Orientation of FZnI in 8 kV/cm and 50 GW/cm²

Treat FZnI as a rigid linear rotor with B = 1.143 GHz. A static field of 8 kV/cm acts on its dipole of 1.58 D, and a nonresonant laser of 50 GW/cm², polarized along that field, acts on its polarizability anisotropy of 4.5 Å³ (B3LYP/def2-TZVPPD). The coupling is 0.5034 GHz per D·kV/cm and 0.3163 GHz per Å³·GW/cm². In units of B, rounded, with constants dropped and nuclear spin ignored,

H = J² − 5.57 cos θ − 62.3 cos²θ,

where θ is the angle between axis and field. The angular momentum J has projection M = 3 on the field. Bound the lowest energy E in this sector, and its ⟨cos θ⟩. All claims are about this model, not about experiment.

Bounds, including derived ones and the tabulated min U and max U, are rounded outwards (lower ones down, upper ones up). Slacks come from the printed numbers.

Put c = cos θ and write the state's θ dependence as (1 − c²)^(3/2)f(c). Then H takes f to −(1 − c²)f″ + 8cf′ + (12 − 5.57c − 62.3c²)f. Dropping the derivatives gives E ≥ −55.87, from c = 1. The field-free state f = 1 has ⟨c⟩ = 0 and ⟨c²⟩ = 1/9, so E ≤ 5.08.

For f = exp(∫W dc) the local energy is

U = 12 − 5.57c − 62.3c² + 8cW − (1 − c²)(W′ + W²),

and Barta's inequalities put E between its least and greatest values on [−1, 1]. The least is concave in W, so finding a good polynomial W is a convex problem.

W = 0.7 gives U = 11.51 + 0.03c − 61.81c², with minima −50.3 at c = −1 and −50.3 at c = 1.

W = 1.3 + 5.7c gives U = 4.61 − 9.99c − 41.8c² + 14.82c³ + 32.49c⁴, with minima −9.88 at c = −0.94 and −9.99 at c = 0.71.

W = 2.76 + 6.03c − 2.826c² gives U ≈ −1.6476 − 11.1236c − 21.1738c² + 39.1072c³ + 12.7751c⁴ − 34.0816c⁵ + 7.9863c⁶, with minima −8.162 at c = −0.75, −8.156 at c = 0.65 and −8.158 at c = 1.

In the table, Ritz's upper bound uses a polynomial f of one degree more than W. Degree 25 gives E ≤ −7.77482913, which is 12.9 below the field-free state's energy. Slack is the distance from min U up to that bound, relative to 12.9. The moments are those of the dual optimum, an uncertified distribution on the lowest points of U.

degree of W | min U | slack | max U | Ritz | ⟨c⟩ | ⟨c²⟩ | time
0 | −51 | 335% | 12 | 2.0 | 0.000 | 1.000 | 20 ms
1 | −10.0 | 17% | 6 | −3.1 | 0.635 | 0.518 | 50 ms
2 | −8.17 | 3.1% | 5 | −5.6 | 0.656 | 0.501 | 60 ms
3 | −7.93 | 1.2% | 32 | −7.07 | 0.499 | 0.500 | 90 ms
5 | −7.801 | 0.20% | 8 | −7.737 | 0.681 | 0.500 | 200 ms
7 | −7.7804 | 0.043% | −1.1 | −7.77404 | 0.684 | 0.500 | 200 ms
10 | −7.77519 | 0.0028% | 13 | −7.77482852 | 0.688 | 0.501 | 500 ms

The state of degree 25 has ⟨c⟩ = 0.688 and ⟨c²⟩ = 0.501. Altogether −7.77519 ≤ E ≤ −7.77482913, or about −8.887 GHz for FZnI. Barta's lower bound is closer than Ritz's upper one at degree 1, 2, 3 and 5. The constant W = 5.57/8 would make U flat, and the bound exact, if the cos²θ coupling were W² ≈ 0.485 in place of 62.3.

E is concave in the coupling x = 5.57 of cos θ, with slope −⟨cos θ⟩. Lower bounds on either side (each from its own W), with the Ritz bound at x (rounded up), therefore enclose the slope. W of degree 0 gives E ≥ −51 at x = −24.43 and E ≥ −51 at 35.57, so (−51 + 7)/30 ≤ ⟨cos θ⟩ ≤ (−7 + 51)/30, or −1.5 ≤ ⟨cos θ⟩ ≤ 1.5 (which says nothing). W of degree 1 gives E ≥ −10 at x = −4.43 and E ≥ −17 at 15.57, so (−10 + 7)/10 ≤ ⟨cos θ⟩ ≤ (−7 + 17)/10, or −0.3 ≤ ⟨cos θ⟩ ≤ 1.0 (one side is trivial). W of degree 10 gives E ≥ −7.5689 at x = 5.27 and E ≥ −7.9818 at 5.87, so (−7.5689 + 7.7748)/0.3 ≤ ⟨cos θ⟩ ≤ (−7.7748 + 7.9818)/0.3, or 0.6863 ≤ ⟨cos θ⟩ ≤ 0.6900. The mean dipole of FZnI along the field is between 1.0843 and 1.0902 D.

Gaps and ratios use the printed bounds unless stated. Intermediate decimals and uncertified values are each rounded from full precision. The final lower bound is the table's at degree 10.